Bounds on the charge gap of triafulvalene in the extended Hubbard model

The molecule is C₆H₄, with the SMILES C1=CC1=C1C=C1. Its six carbons, numbered in that order, have one π orbital each, and the seven bonds are 1–2–3–4–5–6, 1–3 and 4–6. The Hamiltonian is H = −t Σ hᵢⱼ + U Σ nᵢ↑nᵢ↓ + V Σ (nᵢ − 1)(nⱼ − 1), where hᵢⱼ = Σσ (c†ᵢσ cⱼσ + h.c.) hops along a bond. Here t = 1, U = 4 and V = 1.5 on the bonds, so energies are in units of t.

E(N) is the lowest energy of this finite lattice model with N π electrons and any spin. We bound Δ = E(7) + E(5) − 2E(6), the model's ionization energy less its electron affinity.

Bounds are rounded outwards (lower ones down, upper ones up). Differences and percentages come from the printed numbers.

The Hückel levels are −2.414, −1.732, 0.414, 1 (twice) and 1.732, so six free electrons close a shell below a gap of 0.586. The interaction alone is least for occupations such as 111110, 111111 and 211111, with 5, 6 and 7 electrons.

energy | N = 5 | N = 6 | N = 7 | second difference
free electrons | −7.878 | −7.464 | −6.464 | 0.586
least interaction energy | 0 | 0 | 4 | 4
best determinant found (upper bounds) | −5.584 | −3.631 | −0.605 | 1.073
Lanczos vector (upper bounds) | −6.044 | −4.359 | −0.768 | 1.906

The Lanczos vectors have spins 1/2, 0 and 1/2. To prove Δ > 0, lower bounds on E(5) and E(7) must add up to more than 2×(−4.359) = −8.718. For each N we minimize ⟨H⟩ over moments for which ⟨A†B⟩ is a positive semidefinite matrix and ⟨A†(Σnᵢ − N)⟩ = 0, averaging over the eight permutations of the atoms that preserve H, and verify the dual solution in interval arithmetic. For N = 5 and 7 every multiplet has a member with total Sᶻ = ½, so that is fixed too. Rung 0 draws A and B from 1, cᵢσ, nᵢ, nᵢ↑nᵢ↓, cᵢ↑cᵢ↓ and the spins Sᵢ, and each later rung adds a family, all together with adjoints, spin-rotated images and i ↔ j.

rung | added | most moments | seconds | E(5) ≥ | E(6) ≥ | E(7) ≥ | Δ ≥ | Δ ≤
0 | – | 62 | 0.2 | −8.354 | −7.124 | −3.024 | −2.660 | 7.436
1 | nᵢ↓cᵢ↑ on the 6 atoms | 86 | 0.3 | −6.972 | −5.590 | −2.247 | −0.501 | 4.368
2 | c†c and cc on all 15 pairs (the D, Q and G conditions) | 243 | 1.6 | −6.102 | −4.446 | −1.071 | 1.545 | 2.080
3 | Sᶻᵢcⱼ↑ + S⁻ᵢcⱼ↓ on the 7 bonds | 294 | 1.9 | −6.098 | −4.406 | −1.052 | 1.568 | 2.000
4 | nᵢcⱼ↑ on the 7 bonds | 373 | 2.6 | −6.083 | −4.393 | −1.006 | 1.629 | 1.974
5 | c†ⱼ↓cᵢ↑cᵢ↓ on the 7 bonds | 477 | 2.9 | −6.062 | −4.372 | −0.934 | 1.722 | 1.932
6 | Sᶻᵢcₖ↑ + S⁻ᵢcₖ↓ on the 4 pairs i, k two bonds apart | 555 | 4.3 | −6.058 | −4.370 | −0.910 | 1.750 | 1.928
7 | the spin-½ parts of c†cc, one factor per atom, on the 6 connected triples | 819 | 17 | −6.046 | −4.361 | −0.837 | 1.835 | 1.910

Rung 2 is the first to prove Δ > 0. By the last, six electrons are favoured over both 5 and 7 for every chemical potential between −4.359 + 6.046 = 1.687 and −0.837 + 4.359 = 3.522. From rung 2 on, the interaction provably widens the free gap of 0.586. Rung 2 shows that the determinants' 1.073 is too low. The last brackets on the three energies are 0.002, 0.002 and 0.069 wide, which makes that on Δ 0.075 wide, or 3.9% of the trial states' |Δ|.

Rung 7 gives these bounds when it is told less about the sector.

rung 7 with | E(5) ≥ | E(6) ≥ | E(7) ≥ | Δ ≥ | Δ ≤
no condition on Sᶻ | −6.052 | −4.361 | −0.844 | 1.822 | 1.910
only ⟨Σnᵢ⟩ = N | −6.054 | −4.361 | −0.852 | 1.812 | 1.910

These are some of the last rung's uncertified moments, with the symmetry-averaged trial states' in brackets.

moment | N = 5 | N = 6 | N = 7
⟨n₁⟩ | 0.804 (0.804) | 0.948 (0.948) | 1.178 (1.161)
⟨n₃⟩ | 0.892 (0.892) | 1.105 (1.105) | 1.144 (1.179)
Σ⟨nᵢ↑nᵢ↓⟩ | 0.648 (0.649) | 0.835 (0.836) | 1.464 (1.517)

For other values of V rung 7 gives:

V | E(5) | E(6) | E(7) | Δ ≥ | trial Δ | Δ ≤
0 | [−5.126, −5.124] | [−3.387, −3.383] | [−0.142, −0.069] | 1.498 | 1.573 | 1.581
0.5 | [−5.379, −5.378] | [−3.672, −3.669] | [−0.316, −0.254] | 1.643 | 1.706 | 1.712
1 | [−5.682, −5.680] | [−3.995, −3.993] | [−0.543, −0.481] | 1.761 | 1.825 | 1.829
2 | [−6.485, −6.483] | [−4.775, −4.773] | [−1.220, −1.164] | 1.841 | 1.899 | 1.903
4 | [−9.215, −9.214] | [−7.731, −7.688] | [−4.231, −4.224] | 1.930 | 1.938 | 2.024